Two-electron density-matrix bounds for 1,1-diborylethylene (C₂H₆B₂), (8e, 9o)

The model geometry is Cs, with these bond lengths in Å: C1–C2 1.34; B1–C2 1.56; B2–C2 1.54; C1–H1 1.08; C1–H2 1.08; B1–H3 1.17; B1–H4 1.17; B2–H5, B2–H6 1.17. Angles: B1–C2–C1 119°, B2–C2–C1 127°, H1–C1–C2 122°, H2–C1–C2 122°, H3–B1–C2 121°, H4–B1–C2 119°, H5–B2–C2 120°. Dihedrals: H5–B2–C2–C1 92°, B1–C2–C1–H1 180°, B2–C2–C1–H1 0°, H2–C1–C2–B1 0°, H3–B1–C2–C1 180°, H4–B1–C2–C1 0°. H is the Coulomb Hamiltonian of 8 electrons in the 9 natural orbitals of a ¹A′ CASSCF/cc-pVDZ solution, with 10 inner orbitals (9 a′, 1 a″) kept full. This finite model is defined by its integrals in double precision, and its lower bounds say nothing about the continuum.

Orbitals (Cs labels; main atomic weights):
1 (a′): σ(C–C, B–C, B–H); H4 1s 23%, B1 2s 18%, B1 2p 17%
2 (a′): σ(C–C, B–C, B–H); H4 1s 26%, B1 2p 25%, C1 2p 16%
3 (a′): σ(C1–C2, B1–C2); C2 2p 53%, B1 2p 22%
4 (a″): π(C1–C2); C2 2p 46%, C1 2p 46%
5 (a″): π*(C1–C2); C1 2p 54%, C2 2p 38%
6 (a′): σ*(C1–C2, B1–C2); C2 2s 34%, C2 2p 15%, C1 2p 14%
7 (a′): σ*(B1–C2, B1–H4); H4 1s 28%, B1 2s 28%, C2 2p 16%
8 (a′): σ*(C–C, B–C, B–H); B1 2p 40%, C2 2p 24%, H4 1s 20%
9 (a″): π*(B1–C2); B1 2p 60%, C2 2p 13%, non-valence 26%

The determinant Φ with occupations |222200000⟩ lies at −128.5404 hartree. E is H's lowest singlet eigenvalue, in millihartree (mEh) from there, and −E will be called the correlation energy. How closely does each positivity condition bound E, and what does it forbid?

Energy bounds are rounded outwards (lower ones down, upper ones up). The gaps and percentages that follow come from the printed numbers, and are rounded down where marked ≥.

⟨H⟩ is linear in the one- and two-electron density matrices (the moments), so its minimum under conditions that every state obeys is a lower bound, here certified in interval arithmetic. The minimizing moments are called the optimum. With annihilators a, occupations n = a†a and their total N, ⟨B†B⟩ ≥ 0 for any linear combination B of monomials aa (D), a†a† (Q) or a†a (G). For aaa (T1) or a†aa (T2), the three-electron terms cancel in ⟨B†B + BB†⟩ ≥ 0. The moments are spin-invariant, and obey the sum rules ⟨X(N − 8)⟩ = ⟨XS_z⟩ = 0 for X = 1 or a†a. So the 8 electrons form 10 singlet and 18 triplet pairs, and the 10 holes 15 and 30. The 918 distinct moments fill blocks of these sizes.
operators | A′ | A″
D, Q, spin 0 | 27 | 18
D, Q, spin 1 | 18 | 18
G, spin 0 | 45 | 36
G, spin 1 | 45 | 36
T1, spin 1/2 | 124 | 116
T1, spin 3/2 | 38 | 46
T2, spin 1/2 | 378 | 351
T2, spin 3/2 | 162 | 162

H couples Φ by V = 129 mEh to a function with occupations |222020000⟩ that lies Δ = 606 above it, so those two alone reach about Δ/2 − √(V² + Δ²/4) = −26. Full CI (2,688 ¹A′ functions) gives a state Ψ with the leading weights |222200000⟩ 0.936, |222020000⟩ 0.030, |212111000⟩ 0.0028, |112200110⟩ 0.0018, |221110100⟩ 0.0017, |221100011⟩ 0.0015 and occupations 1.985, 1.983, 1.979, 1.921, 0.072, 0.019, 0.017, 0.014, 0.010. Ψ proves E ≤ −92.671 and is numerically exact, so a lower bound's gap to that is its own slack. Among cheaper upper bounds, CISD (123 functions) gives −88.1, CISDT (545 functions) gives −89.2 and CISDTQ (1,401 functions) gives −92.593.

In the ladder, Pauli caps each spin orbital at one electron. An eigenvalue is the least value of a condition's mean square over B with coefficients of norm 1, and the last column has those below −10⁻⁵ of the next two conditions, at each optimum.
conditions | E ≥ | gap | gap over −E | seconds | eigenvalues
D | −4412 | 4319.329 | 4661% | 0.5 | Q −3.0, G −12
D+Pauli | −2981 | 2888.329 | 3117% | 0.5 | Q −1.0, G −5.9
DQ | −556 | 463.329 | 500% | 0.5 | G −1.7, T1 −0.38
DG | −108.65 | 15.979 | 17% | 0.8 | Q −0.026, T1 −0.025
DQG | −105.04 | 12.369 | 13% | 0.8 | T1 −0.0073, T2 −0.0098
DQG+T1 | −97.07 | 4.399 | 4.7% | 1.8 | T2 −0.0038
DQG+T2 | −92.977 | 0.306 | 0.33% | 14 | T1 −0.00002
DQG+T1+T2 | −92.975 | 0.304 | 0.33% | 16 | –

D alone lets orbital 2 [σ(C–C, B–C, B–H)] hold 3.53 electrons, and Pauli closes 33% of the D gap.

The D+Pauli optimum violates Q, for example on orbital 3 [σ(C1–C2, B1–C2)]. For B = a†₃↑a†₃↓, B†B = (1−n₃↑)(1−n₃↓) = 1 − n₃↑ − n₃↓ + n₃↑n₃↓ has the mean 0.004 in Ψ, but −0.869 in that optimum. In all, Q closes 84% of the D+Pauli gap. Imposing this inequality alone gives E ≥ −2922, or 2.4% of the gain from Q.

The DQ optimum violates G, for example on orbitals 2 [σ(C–C, B–C, B–H)], 3 [σ(C1–C2, B1–C2)], 4 [π(C1–C2)] and 5 [π*(C1–C2)]. Take B₁ = a†₂↑a₄↑ and B₂ = a†₃↓a₅↓.
rounded mean of | Ψ | DQ
B₁†B₁ = (1−n₂↑)n₄↑ = n₄↑ − n₂↑n₄↑ | 0.008 | 0.108
B₂†B₂ = (1−n₃↓)n₅↓ = n₅↓ − n₃↓n₅↓ | 0.002 | −0.036
B₁†B₂ = a†₄↑a₂↑a†₃↓a₅↓ = −a†₃↓a†₄↑a₅↓a₂↑ | 0.000 | 0.209
The last column's −0.036 for B₂ is already impossible, and the cross term makes it worse. For B = B₁ − B₂, ⟨B†B⟩ = 0.108 − 0.036 − 2×0.209 = −0.346, against 0.010 in Ψ. In all, G closes 97% of the DQ gap. Imposing this 2×2 block alone gives E ≥ −554, or 0.4% of the gain from G. All of G on these 4 orbitals gives E ≥ −538, or 4.0% of that gain.

The DG optimum violates Q, for example on orbitals 3 [σ(C1–C2, B1–C2)], 4 [π(C1–C2)] and 5 [π*(C1–C2)]. Take B₁ = a†₅↑a†₅↓, B₂ = a†₄↑a†₄↓ and B₃ = a†₃↑a†₃↓.
rounded mean of | Ψ | DG
B₁†B₁ = (1−n₅↑)(1−n₅↓) = 1 − n₅↑ − n₅↓ + n₅↑n₅↓ | 0.959 | 0.956
B₂†B₂ = (1−n₄↑)(1−n₄↓) = 1 − n₄↑ − n₄↓ + n₄↑n₄↓ | 0.032 | 0.036
B₃†B₃ = (1−n₃↑)(1−n₃↓) = 1 − n₃↑ − n₃↓ + n₃↑n₃↓ | 0.004 | 0.005
B₁†B₂ = a₅↓a₅↑a†₄↑a†₄↓ = a†₄↑a†₄↓a₅↓a₅↑ | −0.170 | −0.183
B₁†B₃ = a₅↓a₅↑a†₃↑a†₃↓ = a†₃↑a†₃↓a₅↓a₅↑ | −0.018 | −0.042
B₂†B₃ = a₄↓a₄↑a†₃↑a†₃↓ = a†₃↑a†₃↓a₄↓a₄↑ | 0.004 | −0.003
For B = B₁ + 4B₂ + 4B₃, the last column gives ⟨B†B⟩ = 0.956 + 16×0.036 + 16×0.005 − 8×0.183 − 8×0.042 − 32×0.003 = −0.284, against 0.159 in Ψ. In all, Q closes 23% of the DG gap. Imposing this 3×3 block alone gives E ≥ −108.45, or 5.5% of the gain from Q. All of Q on these 3 orbitals gives E ≥ −108.37, or 7.8% of that gain.

The DQG optimum violates T1, for example on orbitals 4 [π(C1–C2)], 5 [π*(C1–C2)] and 9 [π*(B1–C2)]. Take B₁ = a₉↓a₉↑a₅↑ and B₂ = a₅↑a₄↓a₄↑ (braces are anticommutators).
rounded mean of | Ψ | DQG
{B₁†, B₁} = n₅↑n₉↑n₉↓ + (1−n₅↑)(1−n₉↑)(1−n₉↓) = 1 − n₅↑ − n₉↑ − n₉↓ + n₅↑n₉↑ + n₅↑n₉↓ + n₉↑n₉↓ | 0.9566 | 0.9561
{B₂†, B₂} = n₄↑n₄↓n₅↑ + (1−n₄↑)(1−n₄↓)(1−n₅↑) | 0.0028 | −0.0001
{B₁†, B₂} = [n₅↑ + (1−n₅↑)]a†₉↑a†₉↓a₄↓a₄↑ = a†₉↑a†₉↓a₄↓a₄↑ | −0.0371 | −0.0451
The last column's −0.0001 for B₂ is already impossible, and the cross term makes it worse. For B = B₁ + 13B₂, ⟨B†B + BB†⟩ = 0.9561 − 169×0.0001 − 26×0.0451 = −0.2334, against 0.4652 in Ψ. In all, T1 closes 64% of the DQG gap. Imposing this 2×2 block alone gives E ≥ −104.97, or 0.9% of the gain from T1. All of T1 on these 3 orbitals gives E ≥ −104.92, or 1.5% of that gain.

The DQG optimum violates T2, for example on orbitals 4 [π(C1–C2)], 5 [π*(C1–C2)] and 6 [σ*(C1–C2, B1–C2)]. Take B₁ = a†₆↓a₅↑a₄↓ and B₂ = a†₆↑a₅↑a₄↑.
rounded mean of | Ψ | DQG
{B₁†, B₁} = n₄↓n₅↑(1−n₆↓) + (1−n₄↓)(1−n₅↑)n₆↓ = n₆↓ + n₄↓n₅↑ − n₄↓n₆↓ − n₅↑n₆↓ | 0.0045 | 0.0012
{B₂†, B₂} = n₄↑n₅↑(1−n₆↑) + (1−n₄↑)(1−n₅↑)n₆↑ | 0.0026 | 0.0001
{B₁†, B₂} = −[n₅↑ + (1−n₅↑)]a†₄↓a†₆↑a₆↓a₄↑ = −a†₄↓a†₆↑a₆↓a₄↑ | −0.0011 | −0.0016
In the last column the cross term's size exceeds the Cauchy–Schwarz limit √(0.0012×0.0001) = 0.0003. For B = B₁ + B₂, ⟨B†B + BB†⟩ = 0.0012 + 0.0001 − 2×0.0016 = −0.0019, against 0.0049 in Ψ. In all, T2 closes 98% of the DQG gap. Imposing this 2×2 block alone gives E ≥ −105.02, or 0.2% of the gain from T2. All of T2 on these 3 orbitals gives E ≥ −104.99, or 0.4% of that gain.

The DQG+T1 optimum violates T2, for example on orbitals 3 [σ(C1–C2, B1–C2)], 4 [π(C1–C2)], 8 [σ*(C–C, B–C, B–H)] and 9 [π*(B1–C2)]. Take B₁ = a†₈↓a₉↑a₃↑ and B₂ = a†₉↓a₉↑a₄↑.
rounded mean of | Ψ | DQG+T1
{B₁†, B₁} = n₃↑(1−n₈↓)n₉↑ + (1−n₃↑)n₈↓(1−n₉↑) = n₈↓ − n₃↑n₈↓ + n₃↑n₉↑ − n₈↓n₉↑ | 0.005300 | 0.006384
{B₂†, B₂} = n₄↑n₉↑(1−n₉↓) + (1−n₄↑)(1−n₉↑)n₉↓ | 0.000794 | 0.000072
{B₁†, B₂} = −[n₉↑ + (1−n₉↑)]a†₃↑a†₉↓a₈↓a₄↑ = −a†₃↑a†₉↓a₈↓a₄↑ | 0.000485 | 0.000813
In the last column the cross term's size exceeds the Cauchy–Schwarz limit √(0.006384×0.000072) = 0.000678. For B = B₁ − 6B₂, ⟨B†B + BB†⟩ = 0.006384 + 36×0.000072 − 12×0.000813 = −0.000780, against 0.028064 in Ψ. In all, T2 closes 93% of the DQG+T1 gap. Imposing this 2×2 block alone gains next to nothing. All of T2 on these 4 orbitals gains next to nothing.

The optima's moments, here and above, are uncertified. In this selection, n with no arrow counts both spins, and S is an orbital's spin.
rounded mean of | Ψ | DQG+T1+T2 | DQG+T1 | DQG | DQ
n₁ | 1.985 | 1.985 | 1.984 | 1.981 | 1.459
n₂ | 1.983 | 1.983 | 1.979 | 1.979 | 1.329
n₃ | 1.979 | 1.979 | 1.975 | 1.975 | 1.399
n₄ | 1.921 | 1.921 | 1.918 | 1.909 | 1.360
n₅ | 0.072 | 0.073 | 0.081 | 0.083 | 0.634
n₆ | 0.019 | 0.019 | 0.019 | 0.022 | 0.386
n₇ | 0.017 | 0.017 | 0.018 | 0.019 | 0.579
n₈ | 0.014 | 0.014 | 0.015 | 0.016 | 0.423
n₉ | 0.010 | 0.010 | 0.012 | 0.017 | 0.431
a†₅↑a†₅↓a₄↓a₄↑ | −0.170 | −0.170 | −0.173 | −0.181 | −0.160
a†₉↑a†₉↓a₄↓a₄↑ | −0.037 | −0.037 | −0.041 | −0.045 | −0.134
a†₇↑a†₇↓a₂↓a₂↑ | −0.032 | −0.032 | −0.033 | −0.036 | 0.091
S₄·S₅ | −0.005 | −0.005 | −0.004 | −0.004 | 0.003

So −92.975 ≤ E ≤ −92.671. CISD provably holds at least 88.1/105.04 ≥ 83.8% of the correlation energy by DQG, and 88.1/92.975 ≥ 94.7% by DQG+T1+T2.